18 + 6 unequal charges on the sphere S² with the Yukawa repulsion exp(−2r)/r

24 classical particles lie on the unit sphere in ℝ³: 18 of kind A with charge q = 1 and 6 of kind B with charge q = 3. A pair at chord distance r has the energy qq′ times exp(−2r)/r. Enclose the lowest total energy E₀.

Bounds are rounded outwards (lower ones down, upper ones up). Unless stated otherwise, gaps come from the printed bounds, and shares of the gap are rounded so that they add up.

Write exp(−2r)/r as f(t), with t = x·y = 1 − r²/2. The zonal polynomials of S² are P₁ = t, P₂ = (3t² − 1)/2, P₃ = (5t³ − 3t)/2, P₄ = (35t⁴ − 30t² + 3)/8, … By the addition theorem, Σ_ij z_i z_j P_k(t_ij) ≥ 0 for any weights z.

First take z = q. Then any h = Σ c_k P_k ≤ f with c₁, c₂, … ≥ 0 gives E₀ ≥ [1296c₀ − 72h(1)]/2, as Σq = 36 and Σq² = 72. That is the Delsarte–Yudin problem for M = 18 equal particles. If their low multipoles vanished, a particle's partners would have Σ t^j = M⟨t^j⟩ − 1, with the uniform average ⟨t^j⟩, that is −1, 5, −1, 2.6, −1, 1.5714, … The best h of degree m touches f at the nodes t of their Gauss or Radau rule, with weights w, and proves 36 Σ w f. The table uses the unrounded t and w.
m | t (w) | f(t) | lower bound
1 | −1/17 (17) | 0.03742 | 22.9
2 | −1 (4.2), 1/4 (12.8) | 0.009158, 0.07049 | 33.8
3 | −0.611 (8.3), 0.468 (8.7) | 0.01538, 0.1231 | 43.15
4 | −1 (1.8), −0.358 (8.39), 0.558 (6.81) | 0.009158, 0.02246, 0.1624 | 47.20
5 | −0.809 (4.26), −0.135 (7.15), 0.610 (5.59) | 0.01172, 0.03260, 0.1938 | 49.18
6 | −1 (0.75), −0.698 (4.46), −0.066 (6.48), 0.621 (5.3) | 0.009158, 0.01361, 0.03693, 0.2015 | 49.51

A single h touches f at the same t for all pairs, whatever their charges. Instead give pairs of the kinds a and b their own h_ab = c_ab + Σ G_k[a, b] P_k ≤ f. If the matrices G_k are positive semidefinite, each multipole term T_k = ½ Σ_ij q_i q_j G_k[a_i, a_j] P_k(t_ij) is nonnegative, and E is a constant plus Σ_pairs qq′(f − h_ab) + Σ T_k. A certificate of degree 4, checked in interval arithmetic, is
h_AA = 0.11225 + 0.2358 P₁ + 0.2118 P₂ + 0.145 P₃ + 0.0659 P₄
h_AB = 0.10637 + 0.2015 P₁ + 0.1664 P₂ + 0.0961 P₃ + 0.0339 P₄
h_BB = 0.09735 + 0.1722 P₁ + 0.1308 P₂ + 0.0643 P₃ + 0.0175 P₄
The G_k pass an exact positivity test, with determinants 2.5×10⁻⁶, 1.4×10⁻⁵, 8.8×10⁻⁵, 4.0×10⁻⁶. The constant is qq′c_ab for each pair, less ½q² Σ_k G_k[a, a] for each particle:
E₀ ≥ 153 × 0.11225 + 324 × 0.10637 + 135 × 0.09735 − 9 × 0.6585 − 27 × 0.3848 = 48.46428.

Semidefinite programs give the best certificates. The middle columns are the dual optimum's nearest shell with at least 0.05 partners, as t (partners), and are uncertified.
degree | A around A | A around B | B around B | lower bound | seconds
1 | −0.004 (17) | −0.06 (18) | −0.118 (5) | 22.9 | 0.08
2 | 0.325 (13.42) | 0.248 (12.78) | 0.164 (4.11) | 34.1 | 0.1
4 | 0.664 (7.28) | 0.55 (6.31) | 0.421 (2.7) | 48.51 | 0.2
6 | 0.77 (4.26) | 0.616 (5.67) | 0.435 (2.12) | 52.308 | 0.3
8 | 0.784 (3.07) | 0.645 (6.39) | 0.458 (0.79) | 52.956 | 0.3
13 | 0.782 (2.82) | 0.653 (6.66) | 0.479 (0.24) | 53.0487 | 0.7
22 | 0.782 (2.82) | 0.653 (6.63) | 0.477 (0.27) | 53.0501 | 1.4

The best of 800 numerical descents (point group D3h) has its nearest pairs in these ranges (up to four in a row).
pairs | t (partners) | energy of all such pairs
A around A | 0.81 to 0.76 (3), 0.44 (0.33), 0.35 to 0.33 (2.67), 0.19 (0.33) | 16.45761
A around B | 0.66 to 0.64 (6), 0.16 to 0.09 (5), −0.32 (2), −0.45 (1) | 30.68592
B around B | 0.46 (1), −0.1 (2), −0.63 (2) | 5.96928
So 53.0501 ≤ E₀ ≤ 53.1129. Relative to the upper bound, the gap is 6.8% with a single h of degree 6, and with matrices 57% at degree 1, 36% at 2, 8.7% at 4, 1.5% at 6, 0.30% at 8, 0.12% at 13 and 0.12% at 22.

From unrounded values, the last gap comes from f − h on AA pairs (30%), f − h on AB pairs (14%), T₁₀ (13%), f − h on BB pairs (10%) and other terms, each no larger (33% in all). In the degree-22 certificate, the top eigenvectors of G₁, G₂, …, times the charges, weight a B 2.38, 2.12, 1.77, 1.35, 0.87, 0.3, −0.38, −1.22 times as much as an A, against the charge ratio 3.